²⁸Al in the d5/2–s1/2–d3/2 shell model with a Gaussian force

²⁸Al is modelled as five protons and seven neutrons outside an inert ¹⁶O core, in the finite basis of the orbits 0d5/2, 1s1/2 and 0d3/2 at ε = 0, 0.9 and 5.1 MeV. They interact only through the force v exp(−r₁₂²/b²), for oscillator orbitals of length b, with v = −36, −24, 12 and 60 MeV in triplet-even, singlet-even, triplet-odd and singlet-odd states. Bound the ground-state energy E, the lowest of 69,784 levels.

Bounds are rounded outwards (lower ones down, upper ones up). Gaps come from the printed numbers, and each set of other percentages is rounded to sum to 100%, counting any unlisted rest.

Diagonal elements of the interaction V, in MeV:
d5/2–d5/2, J = 0…5: −1.64, 0.65, −0.30, −0.67, −0.03, −2.82
d5/2–s1/2, J = 2, 3: 0.56, −2.78 (T = 0) and −0.89, 0.56 (T = 1)
d5/2–d3/2, J = 1…4: −3.46, −2.22, −0.22, −2.82 (T = 0) and 0.86, 0.18, 0.43, −1.42 (T = 1)
s1/2–s1/2, J = 0, 1: −1.95, −2.93
s1/2–d3/2, J = 1, 2: −2.78, −0.56 (T = 0) and 0.56, −0.41 (T = 1)
d3/2–d3/2, J = 0…3: −0.81, −0.10, −0.09, −2.02
Between J = 0 pairs in d5/2, s1/2, d3/2, V ≈ [−1.64, −0.64, −2.04; −0.64, −1.95, −0.52; −2.04, −0.52, −0.81].

Average over all determinants of protons (d5/2)⁵, neutrons (d5/2)⁶ (s1/2)¹. Pair counts times means of the unrounded V, isospin 0 then 1, are 17.5·(−1.6080) + 37.5·(−0.2292) for d5/2–d5/2 and 2.5·(−1.3899) + 8.5·(−0.0463) for d5/2–s1/2. With Σε = 0.9, this centroid gives E ≤ −39.70.

H is the sum over 66 pairs of V + (ε₁ + ε₂)/11, whose lowest eigenvalues, with their (J, T), are at least −5.226 (1, 0), −3.694 (3, 0), −3.417 (2, 0), −3.405 (0, 1) and −3.233 (1, 0). So E ≥ 66·(−5.226) ≥ −344.92. By Yang's bound one pair state holds at most 12·14/(2·24) = 7/2 pairs, so filling the multiplets gives E ≥ (21/2)·(−5.226) + (49/2)·(−3.694) + (35/2)·(−3.417) + (21/2)·(−3.405) + 3·(−3.233) ≥ −250.63.

Minimizing ⟨H⟩ over two-body density matrices that obey necessary conditions gives a lower bound. Coupled to good angular momentum, the matrix has 63 entries, with ⟨T²⟩ ≥ 2. D, Q and G require ⟨O†O⟩ ≥ 0 for O = aa, a†a† and a†a, and T1 and T2 require ⟨O†O + OO†⟩ ≥ 0 for a†a†a† and a†a†a, in blocks labelled by the rank and isospin of O. Where a row's optimum clearly violates a block not yet imposed, one is named. The last row gives up isospin averaging, to fix exactly Z = 5 valence protons.
conditions | blocks, largest size | E ≥ | gap | violated eigenvalue | time
D | 10, 5 | −261.12 | 1989% | G(2, 0): −5.5 | 30 ms
DQ | 20, 5 | −258.96 | 1968% | G(1, 0): −5.0 | 50 ms
DG | 22, 8 | −61.85 | 109% | Q(3, 0): −0.15 | 70 ms
DQG | 32, 8 | −61.57 | 106% | T2(5/2, 1/2): −0.22 | 90 ms
+T1 | 45, 22 | −59.94 | 91% | T2(5/2, 1/2): −0.13 | 0.2 s
+T2 | 60, 66 | −57.02 | 63% | – | 1 s
+sharp Z | 64, 130 | −54.21 | 37% | – | 14 s
From above, Hartree–Fock (0.2 s) gives −47.03 and diagonalization (69,784 states, 13 s) gives −50.30. So −54.21 ≤ E ≤ −50.30 MeV, with the lower bound from the +sharp Z row, whose own certificate isn't printed. Gaps to that upper bound are shares of 10.60 MeV, the trial state's gain below the centroid.

In the trial state, the DQG certificate's squares make up its gap of 11.27 MeV (G 94%, Q 5%, D 1%). Of its 12 G blocks, these matter most. Listed, from unrounded values, are the lowest eigenvalue at the DQ optimum, the MeV lost if the block is dropped, its squares' value in the trial state, and the main transitions in its leading square.
block | eigenvalue | loss | value | transitions
(1, 1) | −1.33 | 19 | 4.40 | 41% d3/2→d5/2, 22% d5/2→d5/2, 16% s1/2→s1/2
(1, 0) | −5.00 | 5.7 | 0.47 | 51% d3/2→d5/2, 28% d3/2→d3/2, 14% s1/2→s1/2
(2, 1) | −1.33 | 4.6 | 1.66 | 41% d3/2→d5/2, 19% d3/2→s1/2, 16% s1/2→d5/2
(3, 1) | −1.33 | 1.3 | 2.36 | 34% d5/2→d5/2, 23% d3/2→d5/2, 19% d5/2→s1/2
(3, 0) | −5.00 | 0.98 | 0.81 | 46% d3/2→d5/2, 23% d3/2→d3/2, 21% d5/2→d5/2
(2, 0) | −5.00 | 0.78 | 0.55 | 55% d3/2→s1/2, 12% d3/2→d5/2, 9% d5/2→s1/2
(0, 1) | 0.06 | 0.087 | 0.20 | 87% s1/2→s1/2, 12% d5/2→d5/2
(4, 0) | −2.79 | 0.030 | 0.11 | 74% d3/2→d5/2, 25% d5/2→d3/2

The orbits' occupations (uncertified), and the number of pairs in the fullest J = 0 isotriplet, with I the total spin:
optimum | d5/2 | s1/2 | d3/2 | pairs | ⟨I²⟩
DQ | 6.00 | 2.00 | 4.00 | 46.00 | −650.0
DQG | 7.38 | 2.66 | 1.95 | 2.21 | 0.4
+T1 | 7.52 | 2.63 | 1.86 | 2.59 | 0.7
+T2 | 7.71 | 2.89 | 1.40 | 2.51 | 3.2
Hartree–Fock | 7.75 | 3.02 | 1.23 | 1.78 | 23.0
diagonalization | 7.88 | 3.13 | 0.98 | 2.11 | 6.0

With ⟨H⟩ ≤ −50.3 added, the last rung proves that the lowest state has, on average, 5.88 to 10.20 nucleons in d5/2, 0.44 to 4.00 in s1/2 and 0.17 to 3.12 in d3/2. So d5/2 holds at least 0.80 fewer than the 11 of simple filling.